Delsarte–Yudin and Cohn–Woo three-point bounds for 14 axes on ℝP¹¹ with the Yukawa repulsion exp(−2.5r)/r

N = 14 undirected axes in ℝ¹² act as classical particles. Two at an angle θ have the distance r = sin θ. The energy E sums exp(−2.5r)/r over all 91 pairs, and E₀ is its minimum.

Bounds are rounded outwards (lower ones down, upper ones up). The percentages that pairs and triples leave or close come from the printed bounds.

Write exp(−2.5r)/r as f(t), with t = cos²θ. The zonal polynomials of ℝP¹¹ are P₁ = (12t − 1)/11, P₂ = (224t² − 84t + 3)/143, P₃ = (384t³ − 288t² + 48t − 1)/143, P₄ = (12672t⁴ − 14784t³ + 5040t² − 504t + 7)/2431, … By the addition theorem, each structure factor S_k = 1 + (1/7) Σ_pairs P_k(t) is a sum of squares. For h = Σ c_k P_k,
E = 98 c₀ − 7 h(1) + Σ_pairs (f − h) + 7 Σ_(k≥1) c_k S_k,
so E₀ ≥ 98 c₀ − 7 h(1) if h ≤ f and c₁, c₂, … ≥ 0.

Where should h touch f? The uniform moments are ⟨t^j⟩ = 1/12, 1/56, … If S₁ to S_m vanished, a particle's 13 partners would have Σ t^j = 14⟨t^j⟩ − 1 = 1/6, −3/4, … up to j = m. Rule m, the Gauss or Radau quadrature for these sums, puts w partners at each root t of a polynomial. As f's derivatives are nonnegative, its Hermite interpolant there is an h ≤ f. Each has c_k ≥ 0, and proves E₀ ≥ 7 Σ w f. The last column is the rule's own 1 + Σ w P_(m+1)(t), which no real configuration can make negative. All entries are calculated from the unrounded t and w.
m | polynomial | t (w) | f(t) | lower bound | S_(m+1)
1 | 78t − 1 | 0.013 (13) | 0.08396 | 7.63993 | 1.2
At m = 2, the rule has a root outside (0, 1). Rule 1 has S₃ = 0.96, S₄ = 1.0, S₅ = 1.0, S₆ = 1.0, S₇ = 1.0, and nothing negative up to k = 12, so by duality those degrees add nothing.

The tangent at t = 0.01 is, to 7 decimals,
h = 0.0835389 + 0.147141(t − 0.01)
= 0.0820674 + 0.147141t
= 0.0943292 + 0.1348792 P₁.
Here f − h = (t − 0.01)² f⁽²⁾(ξ)/2 ≥ 0, h(1) = 0.2292084 and E₀ ≥ 7.6398.

Rule 1 needs equiangular axes with Σ_z (x·z)(z·y) = (7/6) x·y. Among the 12 triangles on a pair, positive minus negative products of cosines would number (−5/6)/√t = −7.3598, so 2.3201 would be positive, which isn't an integer. About one particle, each of its partners would see others at azimuthal cosines 0.102 (×2.32), −0.128 (×9.68), so (from the unrounded values) their structure factors on S¹⁰ would start 0, 0, 1.28, 1.19, 0.9, 0.96.

For three distinct particles x, y, z let u = x·y, v = x·z, p = y·z − uv and q = (1 − u²)(1 − v²). The zonal polynomials of the azimuths about x become Q₀ = 1, Q₁ = p, Q₂ = (11p² − q)/10, Q₃ = (13p³ − 3pq)/10, Q₄ = (65p⁴ − 26p²q + q²)/40, Q₅ = (17p⁵ − 10p³q + pq²)/8, … Averaged over triples, for i, j of the parity of k, M_k[i, j] = 12⟨u^i v^j Q_k⟩ + ⟨u^(i+j) (1 − u²)^k⟩ is positive semidefinite, by the same addition theorem, and the Gram determinant requires q ≥ p². A semidefinite program adds this up to total degree D, and interval arithmetic verifies its bound (D = 20 lost precision and is left out).
D | moments | nearest shells t (w) with w > 0.06, uncertified | lower bound | seconds
8 | 14 | 0.01 (13) | no gain | 0.2
12 | 33 | 0.01 (13) | no gain | 0.7
16 | 63 | 0.01 (13) | no gain | 2.1

The best of 1000 numerical descents has, numerically, 3 kinds of site (8 + 4 + 2). Its pairs lie at t = 0.00067 (×8), 0.00295 (×1), 0.00624 (×32), 0.00976 (×16), 0.01831 (×8), 0.02174 (×8), 0.02677 (×12), 0.02690 (×6), where f = 0.08218, 0.08251, 0.08299, 0.08350, 0.08477, 0.08529, 0.08606, 0.08608 (at the unrounded t). Its verified energy gives 7.63993 ≤ E₀ ≤ 7.64130. Random positions average 8.999, so the correlation energy (the amount that the upper bound saves) is 1.358. Pairs alone leave 0.10% of the correlation energy. Triples close 0% of that at D = 8, 0% at D = 12 and 0% at D = 16, leaving 0.10%.